The mixture A₄B₂ in a two-dimensional trap, with Gaussian forces

Four bosons A of mass 1 and two bosons B of mass 4 move in ℝ², each with p²/2m + ½mx² (ħ = ω = 1). A pair at distance r has V = exp(−r²/4) for AA, V = −1.5 exp(−r²/4) for AB and V = exp(−r²/4) for BB. E is the ground-state energy.

Bounds, including those on the pairs' levels, are rounded outwards (lower ones down, upper ones up). The gap and percentages come from the printed numbers.

The total mass is 4 + 8 = 12. Post's identity makes H − 1 a sum of pair terms ½wp² + ½kr² + V, with k = mm′/12 and w = (m + m′)²/(12mm′). Bazley's projection certifies their levels.
pair | number | k | w | √(wk) | first order | level ≥
AA | 6 | 1/12 | 1/3 | 0.1667 | 0.1667 + 0.6667 | 0.6055
AB | 8 | 1/3 | 25/48 | 0.4167 | 0.4167 − 1.1429 | −0.7919
BB | 1 | 4/3 | 1/3 | 0.6667 | 0.6667 + 0.8889 | 1.5471
So E ≥ 1 + 6 × 0.6055 − 8 × 0.7919 + 1.5471 = −0.1551.

The internal kinetic energy of A₄ and B₂ can be reshared, since any normalized mix of pᵢ − P/N, pⱼ − P′/N′ and two species' relative momentum is conjugate to r, with P and P′ their total momenta. A share s from N bosons of total mass M gives like pairs w = 4s/M, and n unlike pairs √w = Σ√(s(N − 1)²/Mn) + √((M + M′)²/12MM′n). A gives 0.12 (was 1/3) to AA and 0.88 (was 2/3) to AB; B gives 0.64 (was 1/3) to AB and 0.36 (was 2/3) to BB (0.31 s to optimize).
pair | w, rounded down | √(wk) | first order | level ≥
AA | 0.12 × 1 ≥ 0.12000 | 0.1000 | 0.1000 + 0.7692 | 0.5542
AB | [√(0.88 × 9/32) + √(0.64 × 1/64) + √(3/64)]² ≥ 0.66259 | 0.4700 | 0.4700 − 1.1091 | −0.7071
BB | 0.36 × 1/2 ≥ 0.18000 | 0.4899 | 0.4899 + 0.9159 | 1.3987
Now E ≥ 1 + 6 × 0.5542 − 8 × 0.7071 + 1.3987 = 0.0671.

From above take exp(−½Σar²), with a = −0.0041 for AA, 0.52 for AB and 1.2 for BB. A pair has ⟨r²⟩ = R and ⟨exp(−r²/4)⟩ = (1 + R/4)^(−1), where R is its resistance in a network of conductances a. Modes within A have stiffness −4 × 0.0041 + 2 × 0.52 = 1.0236 and within B have stiffness 4 × 0.52 + 2 × 1.2 = 4.48. Energies are rounded up.
pair | R | (1/2)a(1/m + 1/m′) | (1/2)kR | ⟨V⟩ | all such pairs
AA | 2/1.0236 ≈ 1.954 | −0.0041 | 0.0815 | 0.6719 | 4.4958
AB | (3/4)/1.0236 + (1/2)/4.48 + 1/4.160 ≈ 1.0847 | 0.3250 | 0.1808 | −1.1800 | −5.3936
BB | 2/4.48 ≈ 0.44643 | 0.3000 | 0.2977 | 0.8996 | 1.4973
With the centre of mass, E ≤ 1.5995.

So 0.0671 ≤ E ≤ 1.5995. The gap 1.5324 is 11% of the trial state's Σ|⟨V⟩| = 14.4, and resharing closed 13% of Post's. Gaussians of the unrounded widths overshoot the reshared levels by totals of 1.3795 for AA, 0.1066 for AB and 0.0002 for BB, leaving 0.0461 for the trial state's extra kinetic energy and rounding. Attraction wins, as E is below the free 6. Without the trap this state has internal energy −1.633 or less, so some of the atoms bind by themselves.

Changing only AB gives:
V for AB | A's share to AB | Post | reshared | upper
1.5 exp(−r²/4) | 0.5 | 17.524 | 17.569 | 18.224
−0.75 exp(−r²/4) | 0.84 | 4.788 | 4.900 | 6.206
−3 exp(−r²/4) | 0.921 | −10.424 | −9.967 | −8.131